Error bounds on the dipole moment μ_z of p-cresol

p-Cresol, C₇H₈O, has the SMILES Cc1ccc(O)cc1, whose order numbers its heavy atoms. Its heavy atoms are held planar, with these (x, y, z) in Å and their images under x → −x: C1 (0, −0.09, 2.49), C2 (0, −0.07, 0.98), C3 (0, 1.14, 0.28), C4 (0, 1.18, −1.12), C5 (0, −0.02, −1.84), O6 (0, −0.06, −3.21), C7 (0, −1.24, −1.16), C8 (0, −1.25, 0.23), H on C1 (−0.88, 0.42, 2.91), H on C1 (0, −1.12, 2.88), H on O6 (0, 0.85, −3.55). The other hydrogens lie on the outer bisectors, with C–H = 1.09 Å. π means odd in x. Ĥ is the Coulomb Hamiltonian of 8 of its 10 valence π electrons (50 electrons in all are frozen) in 8 orbitals: π₂² π₃² π₄² π₅² of Hartree–Fock (RHF) in 6-31G, and the 4 virtual π combinations closest to the STO-3G space. Its rounded integrals define a finite-basis problem, not the continuum one. Energies are in mEh, with totals counted from E(RHF) = −344.463 Eh. The Fock levels are π₂ −567 (40% on C1), π₃ −467 (20% on O6), π₄ −341, π₅ −305 (28% on C2), π₆ 229 (27% on C3), π₇ 234 (33% on C5), π₈ 450 and π₉ 677. Percentages are uncertified weights of orbitals on atoms and, below, of vectors in excitations i → a of the RHF determinant (only the largest are listed).

ψ is the lowest of 1764 ¹A′ states (in Cs), and A is the dipole moment μ_z, Σqz over all charges q, about the centre of nuclear charge (in D). Operators are projected on these states. Enclose ⟨A⟩ in ψ from the means E, a and standard deviations σ, Δ of Ĥ, A in trial states φ: the normalized Møller–Plesset wavefunctions through a given order. A sharp floor under the second level may be used. Bounds are rounded outwards. Widths are taken from the printed bounds; other table entries, intermediate steps and diagnostics use unrounded values.

As an exception, ratios quoted in the text come from the printed numbers. Bounds on sin θ and the margin after ± are rounded up, and the worst-case cos θ down.

The one-electron matrix of A has the rounded eigenvalues −15.5, −12.1, −5.9, −3.1, −2.2, 3.6, 4.5, 9.1, and the frozen electrons add 16.4. Filling the unrounded ones from either end with 4 pairs gives A₋ = −57 ≤ A ≤ A₊ = 47. Shell by shell, RHF gives 16.439 (frozen electrons) − 2×8.983 (π₂) + 2×0.306 (π₃) + 2×0.345 (π₄) + 2×0.654 (π₅) ≈ 1.08. The determinant's Δ² = 2×3.91² (π₅ → π₇) + 2×3.33² (π₄ → π₆) + 2×0.718² (π₂ → π₉) + 2×0.652² (π₂ → π₇) + 2×0.567² (π₅ → π₉) + … ≈ 7.55², and its σ² = 242² is 16% π₄ π₅ → π₆ π₇, 12% π₂² → π₉² and 11% π₄² → π₆². The second ¹A′ level (46% π₅ → π₆), rounded down, is β = 174. A verified Cholesky factorization of Ĥ − β plus a rank-one term proves that only ψ lies below it (this step needs the whole matrix, and is not timed below).

Write ψ = φ cos θ + χ sin θ, with χ ⊥ φ. Any admixture of levels above β adds to the spread of φ's energy, so (Temple, Eckart) tan θ ≤ σ/(β − E), which for order 1 is 98.57/(174 + 54.2): at worst, sin θ = 0.3966 and cos θ = 0.9179. If B ⪰ 0 has mean b in φ, Cauchy–Schwarz gives ⟨B⟩ ≥ ⟨ψ|B|φ⟩²/b ≥ (b cos θ − Δ sin θ)²/b for a positive bracket (Weinhold). Here a = 1.1 and Δ = 6.834. For B = A + 57 the bracket is 58.1×0.9179 − 6.834×0.3966 = 50.6, so ⟨A⟩ ≥ −57 + 50.6²/58.1 ≈ −13. For B = 47 − A the bracket is 45.9×0.9179 − 6.834×0.3966 = 39.4, so ⟨A⟩ ≤ 47 − 39.4²/45.9 ≈ 14. Without Δ, the bound a ± (A₊ − A₋) sin θ = 1.1 ± 41.3 is 3.1 times as wide.

The same steps for each trial state, with the milliseconds taken to find it, give:
φ | dimension | ms | E | σ | a | Δ | sin θ ≤ | lower | upper
RHF | 1 | <0.1 | 0.0 | 242 | 1.1 | 7.55 | 0.813 | −44 | 38
order 1 | 153 | 2 | −54.2 | 98.6 | 1.1 | 6.83 | 0.397 | −13 | 14
order 2 | 1195 | 3 | −63.8 | 52.6 | 1.1 | 6.62 | 0.216 | −5 | 6
order 3 | 1747 | 5 | −66.6 | 29.3 | 1.0 | 6.51 | 0.121 | −1.4 | 3.3
order 4 | 1764 | 7 | −67.4 | 16.0 | 1.0 | 6.45 | 0.0664 | −0.1 | 2.2
order 6 | 1764 | 9 | −67.7 | 4.39 | 1.05 | 6.39 | 0.0182 | 0.79 | 1.30
order 8 | 1764 | 12 | −67.7 | 1.01 | 1.05 | 6.38 | 0.00418 | 0.99 | 1.11

Every interval contains the RHF value, 1.085, so the direction of the correlation shift is not decided. ⟨A⟩ is positive, as order 6 is the first to prove. The width at order 8 is 3.4 times 0.0355, the distance from RHF's 1.0845 to the uncertified true 1.0490.

Diagonalization (uncertified) gives E₀ = −67.71 and ⟨A⟩ = 1.049, and locates the slack. For some of the trial states, the table compares the bound on sin θ that an exact E₀ would allow with the true value, and then shows what the error χ is made of and how much it changes ⟨A⟩:
φ | E − E₀ | Eckart's √((E − E₀)/(β − E₀)) | true sin θ | χ | unsigned cosine of χ and (A − a)φ | linear term, sin 2θ ⟨χ, Aφ⟩ | ⟨A⟩ − a
order 1 | 14 | 0.24 | 0.15 | 85% doubles | 0.00055 | 0.0011 | −0.015
order 2 | 3.9 | 0.13 | 0.080 | 78% doubles | 0.0018 | 0.0019 | −0.0029
order 3 | 1.1 | 0.069 | 0.043 | 74% doubles | 0.0019 | 0.0010 | −0.00052
order 4 | 0.32 | 0.037 | 0.022 | 69% doubles | 3.9×10⁻⁵ | −1.1×10⁻⁵ | −0.00049
order 6 | 0.019 | 0.0090 | 0.0050 | 56% doubles | 0.012 | −0.00074 | −0.00078

At order 2, the bound on sin θ is 2.7 times the truth: it allows for an error only 242 above E₀, while the root-mean-square excitation is 655. For order 2, (A − a)φ is 92% singles and χ mainly doubles, and taking the two as parallel overstates the linear term 560-fold.

With order 8's sin θ ≤ 0.00418, other observables are bounded too:
observable | range | RHF | a | Δ | lower | upper
occupation of π₆, the number of electrons in that orbital | [0, 2] | 0 | 0.0757 | 0.334 | 0.0729 | 0.0786
kinetic energy, ½Σp² over the 8 active electrons (in Eh) | [8.89, 18.18] | 9.473 | 9.650 | 0.900 | 9.642 | 9.658

Varying C1–C2 (moving its two sides rigidly), with new orbitals, order 8 gives:
C1–C2 | β − E | σ | sin θ ≤ | range | a | Δ | lower | upper
1.30 Å | 238 | 0.966 | 0.00407 | [−74, 35] | 1.19 | 6.56 | 1.13 | 1.25
1.51 Å | 242 | 1.01 | 0.00418 | [−57, 47] | 1.05 | 6.38 | 0.99 | 1.11
1.70 Å | 240 | 1.13 | 0.00469 | [−58, 53] | 1.06 | 6.21 | 1.00 | 1.13
1.80 Å | 241 | 1.15 | 0.00478 | [−58, 55] | 1.08 | 6.16 | 1.01 | 1.14